Quantum bond vibrations in a C₁₉H₁₅ skeleton with one seven-membered ring and two eight-membered rings

In a Su–Schrieffer–Heeger model without Coulomb terms, 19 π electrons in all, each of spin ½, move on 19 carbon atoms, bonded along 1–2–3–4–5–6–7–8–1, 5–14–13–12–11–10–9–6, 12–19–18–17–16–15–13. The one-electron matrix h has −t on each of the 21 bonds, and each t is the coordinate of its own untruncated oscillator, with the potential (t − 1)²/κ and the quantum ω. In units of an unstrained bond's hopping, κ = 0.6 and ω = 0.2. Enclose the ground energy E, counted from the free oscillators' zero-point energy.

Bounds are rounded outwards (lower ones down, upper ones up), and both terms of a bond's energy are rounded so as to lower it. The tables' gaps come from the printed numbers.

At t = 1, det(x + h) = (x² − x − 1)(x¹⁷ + x¹⁶ − 19x¹⁵ − 18x¹⁴ + 146x¹³ + 128x¹² − 586x¹¹ − 460x¹⁰ + 1320x⁹ + 884x⁸ − 1653x⁷ − 873x⁶ + 1048x⁵ + 373x⁴ − 259x³ − 38x² + 14x + 2). The occupied Hückel levels are −2.350, −2.087, −1.709, −1.618, −1.499, −1.339, −1.144, −0.423, −0.334, 0.154, the last singly, which before rounding give −24.854. A Lewis structure that doubles 2–3, 4–5, 6–9, 7–8, 10–11, 12–19, 13–14, 15–16, 17–18, at t = 1.6, gives E ≤ −9·2.6 = −23.4.

At any geometry the electrons' energy is at least −tr|X|, with X = h − μ, and tr|X| ≤ tr(A + XA⁻¹X)/2 for every matrix A > 0. That is quadratic in the t's, so H lies above a set of softened harmonic oscillators. For μ = 0 and a diagonal A, each atom adds −A/2. A bond gains −ct², with c the mean of 1/A on its two atoms, and its ground energy is −c/(1 − κc) + (ω/2)(√(1 − κc) − 1).
A = 2.1, as in McClelland's bound, gives E ≥ −19·1.05 − 21(0.6667 + 0.0155) = −34.2762. Better, take A = 2 on the 15 atoms with two bonds and 2.4 on the four atoms with three bonds:
eleven bonds of type 2–2: c = 1/2, 1 − κc = 7/10, energy −0.7143 − 0.0164
eight bonds of type 2–3: c = 11/24, 1 − κc = 29/40, energy −0.6322 − 0.0149
two bonds of type 3–3: c = 5/12, 1 − κc = 3/4, energy −0.5556 − 0.0134
So E ≥ −(15·2 + 4·2.4)/2 − 11·0.7307 − 8·0.6471 − 2·0.569 = −34.1525.

From above, relaxing the bonds to t = 1 + κp, with p the bond order, moves the levels to −3.13, −2.80, −2.35, −2.22, −2.03, −1.83, −1.58, −0.64, −0.47, 0.17, at an elastic cost of 4.572. From the unrounded levels, that determinant gives E ≤ −29.386, and mixing in states with one phonon and one electron–hole pair gives E ≤ −29.522 (50 ms). The tables give upper minus lower bound relative to the upper bound's gain over Hückel, here 4.668. The choice A = |X|, with μ at the Fermi level, makes the inequality exact at one geometry, but here μ lies on the half-filled level, so |X| is singular. The first two rows are worked above, and the last bound is a separate certificate with a full matrix A.
A | E ≥ | gap
a number | −34.2762 | 102%
by number of bonds | −34.1525 | 99%
optimized (30 ms) | −30.255 | 16%

The optimized A leaves frequencies of 0.49 to 0.86 times ω. Against the determinant it loses 0.869, 26% of that in the potential's minimum and 74% in zero-point energy, while the phonon admixture gains 0.136. Uncertified:
bonds | relaxed t | mean t in the lower bound
1–2, 7–8 | 1.46 | 1.41
1–8 | 1.29 | 1.33
2–3 | 1.28 | 1.33
3–4 | 1.47 | 1.42
4–5 | 1.26 | 1.30
5–6 | 1.24 | 1.21
5–14 | 1.41 | 1.39
6–7 | 1.28 | 1.31
6–9 | 1.38 | 1.37
9–10 | 1.36 | 1.35
10–11 | 1.40 | 1.40
11–12 | 1.34 | 1.32
12–13 | 1.22 | 1.24
12–19 | 1.35 | 1.34
13–14 | 1.31 | 1.33
13–15 | 1.38 | 1.34
15–16 | 1.37 | 1.39
16–17 | 1.40 | 1.37
17–18 | 1.36 | 1.37
18–19 | 1.40 | 1.39

one change | range of relaxed t | E ≥, optimized A | E ≤ | gap
ω = 0.03 | as above | −29.630 | −29.410 | 4.8%
ω = 0.3 | as above | −30.561 | −29.577 | 21%
ω = 0.5 | as above | −31.122 | −29.671 | 30%
ω = 1 | as above | −32.364 | −29.852 | 50%
κ = 0.1 | 1.04 to 1.07 | −25.849 | −25.635 | 27%
κ = 0.2 | 1.08 to 1.15 | −26.755 | −26.414 | 22%
κ = 0.3 | 1.12 to 1.23 | −27.642 | −27.192 | 19%
κ = 1.2 | 1.43 to 2.03 | −35.419 | −34.219 | 13%
κ = 1.5 | 1.47 to 2.34 | −38.017 | −36.614 | 12%